Sums of squares for the gap of a qubit chain with a matrix-product ground state

On an infinite chain with the states |0⟩, |1⟩, Ω has amplitudes ⋯A(s₁)A(s₂)⋯, where
A(0) = [[1,−1], [−1,−3]]
A(1) = [[2,1], [−2,1]]
In H = Σhᵢ, each h projects 3 adjacent sites on the kernel of their density matrix in Ω. Bound the bulk gap Δ.

All bounds are rounded outwards (lower ones down, upper ones up). The percentage width comes from the printed bounds.

The entries of A(s₁)A(s₂)A(s₃) give the 3-site states that occur in Ω:
(1,1): 4|010⟩ + 8|011⟩ + 6|100⟩ + 12|101⟩ − |110⟩ − 2|111⟩
(1,2): −8|000⟩ + 4|001⟩ − 4|010⟩ + 4|011⟩ + 14|100⟩ − 4|101⟩ − 11|110⟩ + 5|111⟩
(2,1): −8|000⟩ − 16|001⟩ + 8|010⟩ + 16|011⟩ − 2|100⟩ − 4|101⟩ − 5|110⟩ − 10|111⟩
(2,2): −32|000⟩ + 12|001⟩ + 8|010⟩ + 6|100⟩ − 4|101⟩ + 9|110⟩ − 7|111⟩
They span 4 of 8 dimensions. Products of length 2 span all 2×2 matrices and 3 sites have exactly 4 zero-energy states. So on any longer stretch those differ only by their end indices, and Ω is the infinite chain's only one. The range of h is the orthogonal complement, spanned by these vectors:
3|001⟩ + 2|011⟩ − 3|100⟩ − 2|110⟩
|000⟩ + 2|001⟩ + 2|010⟩ + 4|011⟩ − |100⟩ − 2|101⟩ + 2|110⟩ + 4|111⟩
2|000⟩ + 4|010⟩ − 4|011⟩ + 3|100⟩ − |101⟩ − 2|110⟩ − 4|111⟩
3|000⟩ + |001⟩ − 2|010⟩ + 2|011⟩ + 4|100⟩ − 3|101⟩ + 4|110⟩ − 4|111⟩

The transfer map E(X) = ΣA(s)XA(s)ᵀ is [[5,1,1,2], [−5,−1,−1,4], [−5,−1,−1,4], [5,1,1,10]] on X₁₁,X₁₂,X₂₁,X₂₂. From x²(x − 1)(x − 12) = 0 its top eigenvalue is λ = 12, with left eigenvector L = [[5,1], [1,9]] and right R = [[2,1], [1,6]]. The next in modulus is 1, so the correlation length is 0.402.

One site has density matrix [[14,−3], [−3,4]]/18. A single mode Σₓe^(ikx)(Oₓ − ⟨O⟩)Ω is orthogonal to Ω, so Δ is at most its energy f/S, where f and S are the Fourier sums over all x of ⟨O₀†HOₓ⟩ and of the connected Cₓ = ⟨O₀†Oₓ⟩. Leaving out each O that repeats a bound:
O | ⟨O⟩ | C₀, C₁, C₂ | f | k | S | Δ ≤
|0⟩⟨0| | 7/9 | 14/81, 5/81, 1/36 | 0.290 + 0.136 cos k + 0.0465 cos 2k | 0 | 106/297 | 1.33
|0⟩⟨1| | −1/6 | 7/36, −1/54, 1/144 | 0.373 − 0.0114 cos k + 0.0204 cos 2k | π | 343/1404 | 1.66
|1⟩⟨0| | −1/6 | 3/4, −1/54, 1/144 | 1.424 + 0.1174 cos k + 0.03082 cos 2k | π | 0.7999 | 1.68
Optimizing a plane wave of one tensor B that replaces the A's on 1, 2, 3, 4, 5, 6 sites (4, 8, 16, 32, 64, 128 parameters, 0.09 s) gives Δ ≤ 0.834361, 0.834360, 0.834360, 0.834360, 0.834360, 0.834360 at k = 0.

A short certificate, checked exactly, is M = 0.5{h₁,h₂} + 0.5{h₂,h₃} + {h₁,h₃} + 0.05h₁ + 0.1h₂ + 0.04h₃ ≥ 0, with h² = h. The anticommutators have total weight 1 at each distance up to 2, as in H², and farther terms commute and have products ≥ 0. So the translates of M add up to at most H² − 0.81H, and Δ ≥ 0.81.

Lower bounds. Let εₘ be the least nonzero level of m consecutive terms with open ends. Terms more than 2 apart commute, so their products are ≥ 0, and ‖h‖ ≤ 1. Squaring the block and adding its translates, as Knabe did, then gives Δ ≥ (mεₘ − 2²)/(m − 2). Gosset and Mozgunov's weights j(m + 1 − j) on the terms give (16/13)(ε₇ − 31/48) at m = 7. More flexibly, a semidefinite program makes Σᵢⱼhᵢhⱼ/(m − |i − j|) − γΣhᵢ/m + Y⊗1 − 1⊗Y ≥ 0 on the block, where Y acts on the excited states of m − 1 terms, within each class of strings that they connect. Over all translates Y cancels and only distant products are missing, so H² ≥ γH and Δ ≥ γ.
m | largest matrix | εₘ ≥ | Knabe | Gosset–Mozgunov | unknowns in Y | γ | seconds
3 | 32 | 0.8702 | none | none | 78 | 0.834312 | 0.03
4 | 64 | 0.8575 | none | none | 406 | 0.834355 | 0.1
5 | 128 | 0.8508 | 0.0846 | none | – | not run | 0.01
6 | 256 | 0.8467 | 0.270 | 0.0691 | – | not run | 0.04
7 | 512 | 0.8440 | 0.3816 | 0.243 | – | not run | 0.2

What mattered at m = 4. Each version of that inequality is limited by a worst block state (uncertified), whose products at distance 0, 1, … add up to about the best γ, in units of its energy. With Y = 0 it has 15, 35, 35, 15% of its energy on successive terms, whereas Y forces equal shares.
version | products by distance | γ
Y = 0 | 1.000, −0.190, 0.0001, ≈0 | 0.810
no products beyond distance 2 | 1.000, −0.166, 0.0002 | 0.834312
full | 1.000, −0.166, 0.0001, ≈0 | 0.834355

So 0.834355 ≤ Δ ≤ 0.834360, a width of under 0.001% of the upper bound. A ring of 14 sites has gap 0.834359 (uncertified).